A ring of 25 squares around 1/10 of a flux quantum

· · · · · A B C ·
· D E F G H I J K
L M ○ ○ ○ ○ N · ·
O P ○ Q R S T · ·
U V W X · · · · ·
· · · Y · · · · ·

A flux f = 1/10 threads the hole ○, and the lettered unit squares are field-free, with Neumann walls. Bound the lowest eigenvalue λ₁ of the continuum magnetic Laplacian.

Bounds, including those on the difference between two levels, are rounded outwards (lower ones down, upper ones up). Gaps and that difference come from the printed bounds.

For an upper bound, let ψ have constant modulus, and let its phase change only across the strips from the hole to the outside: E, F, G, N, R, S and W of length 1; AH, LM and OP of length 2; QXY of length 3; QRST of length 4. They cross at right angles in Q, R and S, and add like resistors, to Σ1/length = 109/12, so λ₁ ≤ (π/5)²/(25×109/12) ≤ 0.00174.

From below, split ψ into its means on the squares and a remainder, which costs at least π². That gives 1/λ₁ ≤ 1/a + 1/π², where a is the lowest level of the squares' graph Laplacian, with the phase π/5 on VW. Less 0.00104, that matrix has these Gaussian pivots:

square | neighbours | diagonal | pivot
A | B H | 1.99896 | 1.999
B | A C I | 2.99896 | 2.499
C | B J | 1.99896 | 1.599
D | E M | 1.99896 | 1.999
E | D F | 1.99896 | 1.499
F | E G | 1.99896 | 1.332
G | F H | 1.99896 | 1.248
H | A G I | 2.99896 | 1.572
I | B H J N | 3.99896 | 2.504
J | C I K | 2.99896 | 1.636
K | J | 0.99896 | 0.388
L | M O | 1.99896 | 1.999
M | D L P | 2.99896 | 1.645
N | I T | 1.99896 | 1.128
O | L P U | 2.99896 | 2.345
P | M O V | 2.99896 | 1.654
Q | R X | 1.99896 | 1.999
R | Q S | 1.99896 | 1.499
S | R T | 1.99896 | 1.332
T | N S | 1.99896 | 0.354
U | O V | 1.99896 | 1.377
V | P U W | 2.99896 | 1.067
W | V X | 1.99896 | 1.061
X | Q W Y | 2.99896 | 1.001
Y | X | 0.99896 | 0.00016

All 25 are positive, so a > 0.00104 and λ₁ ≥ 0.00103. On Crouzeix–Raviart triangles of diameter h:

h | edges | Liu's bound | linear Ritz | gap/Ritz | time
1 | 171 | 0.00115 | 0.00141 | 18% | 10 ms
1/2 | 642 | 0.00121 | 0.00133 | 9.0% | 30 ms
1/4 | 2484 | 0.001248 | 0.001290 | 3.3% | 50 ms
1/8 | 9768 | 0.001260 | 0.001277 | 1.3% | 0.3 s

Given Liu's bound on a higher level, Lehmann–Goerisch with quartic elements encloses two.

f | graph bound | given | λ₁ | λ₂ | strips' bound
1/12 | 0.000726 | λ₃ ≥ 0.179 | 0.0008811 to 0.0008812 | 0.08177 to 0.08179 | π²/8175 ≤ 0.00121
1/10 | 0.00103 | λ₃ ≥ 0.181 | 0.001268 to 0.001269 | 0.08049 to 0.08050 | 12π²/68125 ≤ 0.00174
1/6 | 0.00288 | λ₃ ≥ 0.188 | 0.003513 to 0.003514 | 0.07376 to 0.07377 | 4π²/8175 ≤ 0.00483
1/4 | 0.00647 | λ₃ ≥ 0.199 | 0.007862 to 0.007863 | 0.06320 to 0.06322 | 3π²/2725 ≤ 0.0109
1/3 | 0.0113 | λ₃ ≥ 0.21 | 0.01386 to 0.01387 | 0.05188 to 0.05190 | 16π²/8175 ≤ 0.0194
5/12 | 0.0174 | λ₃ ≥ 0.218 | 0.02138 to 0.02140 | 0.04087 to 0.04088 | π²/327 ≤ 0.0302
1/2 | 0.0231 | λ₃ ≥ 0.221 | 0.02896 to 0.02897 | 0.03209 to 0.03210 | 12π²/2725 ≤ 0.0435

At f = 1/2 they avoid crossing by 0.00312 to 0.00314, and the lower quartic state has these probabilities, in percent and uncertified:

   ·    ·    ·    ·    ·  8.1  8.5  8.8    ·
   ·  2.7  3.8  5.3  6.7  7.6  7.9  8.6  9.2
 1.5  1.7    ○    ○    ○    ○  6.3    ·    ·
 1.1  0.9    ○  0.5  1.5  3.1  4.7    ·    ·
 0.8  0.5 <0.1  0.1    ·    ·    ·    ·    ·
   ·    ·    ·  0.1    ·    ·    ·    ·    ·